Frustrating spins 1/2 on an 8-site fragment of the face-centred cubic lattice

All 8 sites have spin s = 1/2. H = Σ J Sᵢ·Sⱼ over 15 bonds:
J = 1 on 1–5, 2–4, 2–5, 3–5, 4–6, 4–7, 4–8, 5–7
J = x on 1–2, 2–3, 2–6, 2–7, 3–7, 6–7, 7–8
As x rises from 0, bound the first point x* at which the ground state's total spin changes.

Bounds are rounded outwards (lower ones down, upper ones up), and the intercepts and slopes of the states' lines are rounded up. Percentages come from the printed bounds.

Write H = A + xB. For x ≤ 0, Lieb–Mattis applies to the sublattices {1,2,3,6,7,8} and {4,5}, of spins 6×1/2 = 3 and 2×1/2 = 1, so S = 2. Let E be the lowest energy with S = 2, and F that of the other 4 sectors. Certified diagonalization (<0.1 s) gives, at x = 0:
S | multiplets | energy ≥ | slope ⟨B⟩ ≤
0 | 14 | −2.351 | −0.057
1 | 28 | −2.689 | 0.869
2 | 20 | −2.957 | 1.652
3 | 7 | −0.781 | 1.626
4 | 1 | 1.999 | 1.751

Split B into solvable pieces, with S(…) summing spins:
  0.5 S₂·S(1,3,6,7) ≥ −0.5×(1/2)×(2 + 1) = −0.75; likewise S₇·S(2,3,6,8)
  0.5 S₂·S(1,3,6) ≥ −0.5×(1/2)×(3/2 + 1) = −0.625; likewise S₇·S(3,6,8)
Pairs in several pieces get their full J: 2×0.5 = 1 on 1–2, 2–3, 2–6, 2–7 (and pairs equivalent by symmetry). So B ≥ −2×0.75 − 2×0.625 = −2.75. By Weyl, F ≥ −2.689 − 2.75x while E's state at x = 0 gives E ≤ −2.956 + 1.652x, so x* ≥ 0.267/4.402 ≥ 0.0606.

E and F are concave, so they lie above their chords and below their states' lines ⟨A⟩ + x⟨B⟩. The spin holds while one of E's lines is under F's chords, and has changed once one of F's lines is under E's chords. A coarse scan first finds the spin changed at x = 0.5, so start there.
x = 0.5: E ≥ −2.163 with line −2.88 + 1.437x, and F ≥ −2.773 (S = 0) with line −2.057 − 1.429x.
  −2.956 + 1.652x minus F's chord is −0.267 at 0 and 0.643 at 0.5, so x* ≥ 0.5×0.267/0.91 ≥ 0.14.
  −2.057 − 1.429x minus E's chord is 0.9 at 0 and −0.6085 at 0.5, so x* ≤ 0.5×0.9/1.5085 ≤ 0.30.
x = 0.2: E ≥ −2.63 with line −2.952 + 1.62x, and F ≥ −2.539 (S = 1) with line −2.658 + 0.604x.
  [0, 0.2] is safe: at worst, at 0.2, −2.628 < −2.539.
  −2.952 + 1.62x minus F's chord is −0.089 at 0.2 and 0.631 at 0.5, so x* ≥ 0.2 + 0.3×0.089/0.72 ≥ 0.237.
  −2.057 − 1.429x minus E's chord is 0.2872 at 0.2 and −0.6085 at 0.5, so x* ≤ 0.2 + 0.3×0.2872/0.8957 ≤ 0.297.
x = 0.33: E ≥ −2.422 with line −2.941 + 1.579x, and F ≥ −2.554 (S = 0) with line −2.181 − 1.126x.
  −2.952 + 1.62x minus F's chord is −0.089 at 0.2 and 0.1366 at 0.33, so x* ≥ 0.2 + 0.13×0.089/0.2256 ≥ 0.251.
  −2.181 − 1.126x minus E's chord is 0.2238 at 0.2 and −0.13058 at 0.33, so x* ≤ 0.2 + 0.13×0.2238/0.35438 ≤ 0.283.
x = 0.27: E ≥ −2.517 with line −2.948 + 1.601x, and F ≥ −2.503 (S = 1) with line −2.611 + 0.406x.
  [0.2, 0.27] is safe: at worst, at 0.27, −2.515 < −2.503.
  −2.948 + 1.601x minus F's chord is −0.01273 at 0.27 and 0.13433 at 0.33, so x* ≥ 0.27 + 0.06×0.01273/0.14706 ≥ 0.2751.
  −2.181 − 1.126x minus E's chord is 0.03198 at 0.27 and −0.13058 at 0.33, so x* ≤ 0.27 + 0.06×0.03198/0.16256 ≤ 0.2819.
x = 0.285: E ≥ −2.4925 with line −2.9472 + 1.5957x, and F ≥ −2.505 (S = 0) with line −2.2151 − 1.0166x.
  −2.9472 + 1.5957x minus F's chord is −0.013361 at 0.27 and 0.0125745 at 0.285, so x* ≥ 0.27 + 0.015×0.013361/0.0259355 ≥ 0.2777.
  −2.2151 − 1.0166x minus E's chord is 0.027418 at 0.27 and −0.012331 at 0.285, so x* ≤ 0.27 + 0.015×0.027418/0.039749 ≤ 0.2804.
x = 0.279: E ≥ −2.5021 with line −2.9477 + 1.5977x, and F ≥ −2.4989 (S = 0) with line −2.2197 − 1.0005x.
  [0.27, 0.279] is safe: at worst, at 0.279, −2.501 < −2.499.
  −2.9472 + 1.5957x minus F's chord is −0.0030997 at 0.279 and 0.0125745 at 0.285, so x* ≥ 0.279 + 0.006×0.0030997/0.0156742 ≥ 0.2801.
  −2.2197 − 1.0005x minus E's chord is 0.0032605 at 0.279 and −0.0123425 at 0.285, so x* ≤ 0.279 + 0.006×0.0032605/0.015603 ≤ 0.2803.

So 0.2801 ≤ x* ≤ 0.2803. The width is 0.071% of the lower end, and Weyl's bound reached 22% of that end. To first order in x, S = 1 would cross at (−2.689 + 2.957)/(1.652 − 0.869) ≈ 0.342. Classical spins start to cant near 0.282. Further diagonalization finds a ground state with S = 0 at x = 0.281, 0.5, 1, 1.5, 2, 3, 5 and 10.